A moment hierarchy for spins 5/2 on a dodecahedron

All 20 sites have spin s = 5/2. H = Σ J Sᵢ·Sⱼ over 30 bonds:
J = 1 on the path 1–2–…–20, 1–8, 1–17, 2–15, 3–7, 4–14, 5–12, 6–10, 9–18, 11–19, 13–20, 16–20
It has 3.7×10¹⁵ states and 120 site symmetries. Enclose its ground-state energy E₀.

Bounds are rounded outwards (lower ones down, upper ones up), and μ is rounded up. Gaps and percentages come from the printed bounds.

Luttinger–Tisza. The matrix J has det(x − J) = x⁴(x + 2)⁴(x − 1)⁵(x − 3)(x² − 5)³. Its lowest eigenvalue is about −2.2361 (3-fold), so J + μ ⪰ 0 for μ = 2.237. Then H + ½Σ μSᵢ² is a sum of squares, and E₀ ≥ −½Σ μ s(s+1) = −½(20×2.237×8.75) ≥ −195.74. With s² instead, unentangled states have ⟨H⟩ ≥ −139.82.

Or split H into solvable pieces and their symmetry images, and add up the minima. S(A) sums the spins on the sites A:
  0.5 S₁·S(2,8,17) ≥ −0.5×(5/2)×(15/2 + 1) = −10.625 [20 images]
Pairs in several pieces get their full J: 2×0.5 = 1 on 1–2 (and pairs equivalent by symmetry). So E₀ ≥ −20×10.625 = −212.5.

Matrix-product states of spin 0 keeping 10, 30, 100 and 300 multiplets (120 s) certify E₀ ≤ −147.65, −153.35, −157.03 and −158.79. From below, minimize ⟨H⟩ over moments that obey ⟨O†O⟩ ≥ 0 for O in a growing span of operators, and two commutator conditions that any ground state meets. Quadratics are Sᵢ·Sⱼ, Sᵢ×Sⱼ and the symmetric traceless tensors SᵢᵃSⱼᵇ (also with i = j). Gaps are relative to the best trial energy, −158.79:
  the identity and the 20 spins, which is Luttinger–Tisza with the best μ (5 moments, <0.1 s): E₀ ≥ −195.66, gap 23%
  + quadratics on the 30 bonds (37 moments, <0.1 s): E₀ ≥ −167.12, gap 5.2%
  + quadratics on 90 pairs within distance 2 (127 moments, 0.2 s): E₀ ≥ −166.61, gap 4.9%
  + quadratics on all 190 pairs (200 moments, 0.6 s): E₀ ≥ −164.70, gap 3.7%
  + ⟨[H, Sᵢ·Sⱼ×Sₖ]⟩ = 0 (200 moments, 0.4 s): E₀ ≥ −164.36, gap 3.5%
  + ⟨[O†, [H, O]]⟩ ≥ 0 (200 moments, 1 s): E₀ ≥ −163.45, gap 2.9%
  + Sᵢ(Sⱼ·Sₖ) and Sᵢ·Sⱼ×Sₖ on connected sites (509 moments, 3 s): E₀ ≥ −161.73, gap 1.9%
So −8.087 ≤ E₀/20 ≤ −7.939. Entanglement gains at least −139.82 + 158.79 = 18.97, and the enclosure's width, 2.94, is 15% of that.

The quadratics gain 30.96 in reaching −164.70. That bound falls to −167.92 (10% of the gain lost) without Sᵢ·Sⱼ, falls to −190.14 (82% of the gain lost) without Sᵢ×Sⱼ and falls to −164.75 (under 1% of the gain lost) without the tensors.

Uncertified mean ⟨Sᵢ·Sⱼ⟩ in the last relaxation (trial state in brackets):
  distance 1: −5.39 (−5.29) on 30 pairs like 1–2
  distance 2: 1.98 (1.91) on 60 pairs like 1–3
  distance 3: −1.78 (−1.71) on 60 pairs like 1–4
  distance 4: 3.74 (3.59) on 30 pairs like 1–5
  distance 5: −5.01 (−4.82) on 10 pairs like 1–12
The pieces' gap of 34% arises as the trial state's unrounded correlations give 0.5 S₁·S(2,8,17) ≈ −7.9 against −10.625.

With ⟨H⟩ at most the trial energy, quadratics and commutators certify that in any ground state ⟨Sᵢ·Sⱼ⟩, averaged over the 60 pairs like 1–3, is in [1.54, 2.15], out of [−8.75, 6.25]. Likewise S(S+1) ≤ 36.4, so the total spin is at most 5.